A massless particle in the isochrone potential in one dimension: local-energy bounds for a nonlocal operator

In the continuum in one dimension (ħ = c = 1), H = |p| + V(r), where |p| = √(−∇²), r = |x| and V = −4/(1 + √(1 + r²)). Bound the lowest level E for even parity and odd parity. Gaps are relative to the binding energy.

Bounds are rounded outwards (lower ones down, upper ones up). Gaps come from the printed numbers.

Dividing out x turns the odd sector into the radial problem in D = 3 dimensions, and the even one has D = 1. The kernel of |p| is negative off the diagonal, so Barta's inequality survives: E ≥ inf L, with L = V + (|p|ψ)/ψ, for any positive ψ. Take ψ = z^h Q(z), with z = a²/(a² + r²), h = (D + 1)/2 and a polynomial Q. Since z^h is the Poisson kernel, |p| acts on it by a derivative in a, and further derivatives give |p|z^(h+j) = z^h Tⱼ(z)/a, with T₀ = 2hz − 1 and Tⱼ₊₁ = Tⱼ + [Tⱼ/2 − (1 − z)(hTⱼ + zTⱼ′)]/(h + j). For each number of terms, a is chosen anew and linear programs choose Q, which is rounded to integers, and interval arithmetic proves each infimum. The tables show L at a few radii, the Ritz upper bound from the same functions, and the gap between the two bounds.

For even parity, D = 1, and the recursion starts with T₀ = −1 + 2z, T₁ = −1/2 − 2z + 4z², T₂ = −3/8 − 3z/4 − 3z² + 6z³ and T₃ = −5/16 − z/2 − z² − 4z³ + 8z⁴.
- a = 1.5 and Q = 1 give L = V + (−2 + 4z)/3 ≥ −1.429, tightest at r ≈ 1.7. This ψ has ⟨|p|⟩ = 1/3 and ⟨V⟩ ≈ −1.70174.
- a = 1.5 and Q = 31 − 4z give L = V + (−58 + 140z − 32z²)/(3Q) ≥ −1.383, tightest at r ≈ 0 and 1.4.
- a = 1.2 and Q = 43 − 25z + 7z² give L = V + (−1325 + 5230z − 4840z² + 1680z³)/(48Q) ≥ −1.3806, tightest at r ≈ 0.28 and 1.7.
- a = 2 and Q = 151 + 332z − 277z² + 139z³ give L = V + (−4105 − 3580z + 32320z² − 35488z³ + 17792z⁴)/(32Q) ≥ −1.3718, tightest at r ≈ 0.88 and 2.5.
- a = 2 and Q = 295 + 1218z − 1984z² + 2306z³ − 1427z⁴ + 400z⁵ give L ≥ −1.37041, tightest at r ≈ 0 and 1.4.
terms | L(0.15) | L(0.4) | L(0.8) | L(1.5) | L(4) | lower | upper | gap | lower bound's time
1 | −1.335 | −1.348 | −1.383 | −1.427 | −1.283 | −1.429 | −1.3684 | 4.4% | 8 ms
2 | −1.382 | −1.378 | −1.376 | −1.381 | −1.231 | −1.383 | −1.3685 | 1.1% | 0.2 s
3 | −1.3797 | −1.3795 | −1.3713 | −1.3793 | −1.251 | −1.3806 | −1.3689 | 0.85% | 0.3 s
4 | −1.3714 | −1.3711 | −1.3717 | −1.3700 | −1.3508 | −1.3718 | −1.36995 | 0.14% | 0.4 s
6 | −1.37040 | −1.37038 | −1.37028 | −1.37037 | −1.36869 | −1.37041 | −1.369979 | 0.031% | 0.5 s
With up to eight terms Ritz reaches −1.369981, which leaves a gap of 0.031% of the binding energy, itself about 1.37.

For odd parity, D = 3, and the recursion starts with T₀ = −1 + 4z, T₁ = −1/4 − 2z + 6z², T₂ = −1/8 − z/2 − 3z² + 8z³ and T₃ = −5/64 − z/4 − 3z²/4 − 4z³ + 10z⁴.
- a = 2.5 and Q = 1 give L = V + (−2 + 8z)/5 ≥ −0.8, tightest at r = 0. This ψ has ⟨|p|⟩ = 3/5 and ⟨V⟩ ≈ −1.2838.
- a = 2.5 and Q = 6 + z give L = V + (−25 + 88z + 24z²)/(10Q) ≥ −0.761, tightest at r ≈ 0 and 4.7.
- a = 2.5 and Q = 24 − 19z + 14z² give L = V + (−42 + 254z − 312z² + 224z³)/(5Q) ≥ −0.696, tightest at r ≈ 0 and 2.2.
- a = 2.5 and Q = 42 − 18z − z² + 13z³ give L = V + (−2457 + 12880z − 7344z² − 3840z³ + 8320z⁴)/(160Q) ≥ −0.689, tightest at r ≈ 1.7 and 4.3.
- a = 2.5 and Q = 191 − 18z − 311z² + 690z³ − 595z⁴ + 209z⁵ give L ≥ −0.68571, tightest at r ≈ 0, 1.1 and 4.2.
terms | L(0.4) | L(1.2) | L(2.5) | L(5) | L(12) | lower | upper | gap | lower bound's time
1 | −0.766 | −0.661 | −0.683 | −0.736 | −0.640 | −0.8 | −0.6838 | 17% | 10 ms
2 | −0.727 | −0.646 | −0.699 | −0.760 | −0.659 | −0.761 | −0.6839 | 11% | 0.2 s
3 | −0.683 | −0.678 | −0.694 | −0.674 | −0.582 | −0.696 | −0.6846 | 1.7% | 0.3 s
4 | −0.6811 | −0.6840 | −0.6856 | −0.6871 | −0.5998 | −0.689 | −0.68475 | 0.62% | 0.3 s
6 | −0.68491 | −0.68564 | −0.68542 | −0.68447 | −0.6051 | −0.68571 | −0.684793 | 0.13% | 0.4 s
With up to eight terms Ritz reaches −0.684803, which leaves a gap of 0.13% of the binding energy, itself about 0.685.

The step from even parity to odd parity is between 0.6842 and 0.6857.